Testing twelve moments of four fermion modes

The c are fermion operators, and n = c†c. Does any state have these means?
  (a) ⟨n₁⟩ = 0.1, ⟨n₂⟩ = 0.5, ⟨n₃⟩ = 0.7, ⟨n₄⟩ = 0.4, ⟨n₁n₂⟩ = 0, ⟨n₁n₄⟩ = 0.1, ⟨n₃n₄⟩ = 0.2, ⟨c†₁c₃⟩ = −0.4, ⟨c†₂c₄⟩ = −0.4, ⟨n₁c†₂c₄⟩ = 0, ⟨n₄c†₁c₃⟩ = −0.2, ⟨c†₁c†₂c₄c₃⟩ = 0
  (b) ⟨n₁⟩ = 0.3, ⟨n₂⟩ = 0.2, ⟨n₃⟩ = 0.85, ⟨n₄⟩ = 0.55, ⟨n₁n₂⟩ = 0.05, ⟨n₁n₄⟩ = 0.05, ⟨n₃n₄⟩ = 0.45, ⟨c†₁c₃⟩ = −0.25, ⟨c†₂c₄⟩ = −0.35, ⟨n₁c†₂c₄⟩ = −0.05, ⟨n₄c†₁c₃⟩ = −0.15, ⟨c†₁c†₂c₄c₃⟩ = 0.05
  (c) ⟨n₁⟩ = 0.7, ⟨n₂⟩ = 0.15, ⟨n₃⟩ = 0.7, ⟨n₄⟩ = 0.45, ⟨n₁n₂⟩ = 0.05, ⟨n₁n₄⟩ = 0.2, ⟨n₃n₄⟩ = 0.2, ⟨c†₁c₃⟩ = 0.15, ⟨c†₂c₄⟩ = 0, ⟨n₁c†₂c₄⟩ = 0.1, ⟨n₄c†₁c₃⟩ = 0.2, ⟨c†₁c†₂c₄c₃⟩ = 0.1
  (d) ⟨n₁⟩ = 0.5, ⟨n₂⟩ = 0.4, ⟨n₃⟩ = 0.5, ⟨n₄⟩ = 0.5, ⟨n₁n₂⟩ = 0, ⟨n₁n₄⟩ = 0.4, ⟨n₃n₄⟩ = 0.1, ⟨c†₁c₃⟩ = 0.2, ⟨c†₂c₄⟩ = −0.2, ⟨n₁c†₂c₄⟩ = 0, ⟨n₄c†₁c₃⟩ = 0.1, ⟨c†₁c†₂c₄c₃⟩ = 0

(a) For A = x₁·c†₁c†₂ + x₂·c†₁c†₄ + x₃·c†₃c†₄ with real x, every state has ⟨A†A⟩ = xᵀMx ≥ 0 (the Q condition). Here Mᵢⱼ is the real part of ⟨Oᵢ†Oⱼ⟩, for the operators O in A. The given means are real, so the adjoint of each operator has the same mean:
  M₁₁ = 1 − ⟨n₁⟩ − ⟨n₂⟩ + ⟨n₁n₂⟩; M₁₂ = −⟨c†₂c₄⟩ + ⟨n₁c†₂c₄⟩; M₁₃ = ⟨c†₁c†₂c₄c₃⟩
  M₂₂ = 1 − ⟨n₁⟩ − ⟨n₄⟩ + ⟨n₁n₄⟩; M₂₃ = −⟨c†₁c₃⟩ + ⟨n₄c†₁c₃⟩
  M₃₃ = 1 − ⟨n₃⟩ − ⟨n₄⟩ + ⟨n₃n₄⟩
With the given numbers, M = [[0.4, 0.4, 0], [0.4, 0.6, 0.2], [0, 0.2, 0.1]]. No principal 2 × 2 minor is negative. Completing squares,
  10xᵀMx = 4(x₁ + x₂)² + 2(x₂ + x₃)² − x₃².

The squared forms are independent, so a negative coefficient makes xᵀMx negative for some x, and no state has these means. For example, A = c†₁c†₂ − c†₁c†₄ + c†₃c†₄ demands 3 − 2⟨n₁⟩ − ⟨n₂⟩ − ⟨n₃⟩ − 2⟨n₄⟩ + 2⟨c†₁c₃⟩ + 2⟨c†₂c₄⟩ + ⟨n₁n₂⟩ + ⟨n₁n₄⟩ + ⟨n₃n₄⟩ − 2⟨n₁c†₂c₄⟩ − 2⟨n₄c†₁c₃⟩ + 2⟨c†₁c†₂c₄c₃⟩ ≥ 0, but 3 − 2·0.1 − 0.5 − 0.7 − 2·0.4 + 2·(−0.4) + 2·(−0.4) + 0.1 + 0.2 − 2·(−0.2) = −0.1.

(b) With the given numbers, M = [[0.55, 0.3, 0.05], [0.3, 0.2, 0.1], [0.05, 0.1, 0.05]]. Completing squares,
  20xᵀMx = (x₁ + 2x₂ + x₃)² + (2/5)(5x₁ + 2x₂)² − (8/5)x₂².

No state has these means: A = c†₁c†₂ − 2c†₁c†₄ + c†₃c†₄ demands 6 − 5⟨n₁⟩ − ⟨n₂⟩ − ⟨n₃⟩ − 5⟨n₄⟩ + 4⟨c†₁c₃⟩ + 4⟨c†₂c₄⟩ + ⟨n₁n₂⟩ + 4⟨n₁n₄⟩ + ⟨n₃n₄⟩ − 4⟨n₁c†₂c₄⟩ − 4⟨n₄c†₁c₃⟩ + 2⟨c†₁c†₂c₄c₃⟩ ≥ 0, but 6 − 5·0.3 − 0.2 − 0.85 − 5·0.55 + 4·(−0.25) + 4·(−0.35) + 0.05 + 4·0.05 + 0.45 − 4·(−0.05) − 4·(−0.15) + 2·0.05 = −0.1.

(c) With the given numbers, M = [[0.2, 0.1, 0.1], [0.1, 0.05, 0.05], [0.1, 0.05, 0.05]]. Completing squares,
  20xᵀMx = (2x₁ + x₂ + x₃)².

No square has a negative coefficient, which proves nothing by itself. But the means are those of |1100⟩ + 3|1010⟩ + 2|1001⟩ + |0110⟩ + |0101⟩ + 2|0011⟩ (created in the order of the modes), of squared norm 20.

(d) With the given numbers, M = [[0.1, 0.2, 0], [0.2, 0.4, −0.1], [0, −0.1, 0.1]]. Completing squares,
  10xᵀMx = (x₁ + 2x₂)² + (−x₂ + x₃)² − x₂².

No state has these means: A = 2c†₁c†₂ − c†₁c†₄ − c†₃c†₄ demands 6 − 5⟨n₁⟩ − 4⟨n₂⟩ − ⟨n₃⟩ − 2⟨n₄⟩ − 2⟨c†₁c₃⟩ + 4⟨c†₂c₄⟩ + 4⟨n₁n₂⟩ + ⟨n₁n₄⟩ + ⟨n₃n₄⟩ − 4⟨n₁c†₂c₄⟩ + 2⟨n₄c†₁c₃⟩ − 4⟨c†₁c†₂c₄c₃⟩ ≥ 0, but 6 − 5·0.5 − 4·0.4 − 0.5 − 2·0.5 − 2·0.2 + 4·(−0.2) + 0.4 + 0.1 + 2·0.1 = −0.1.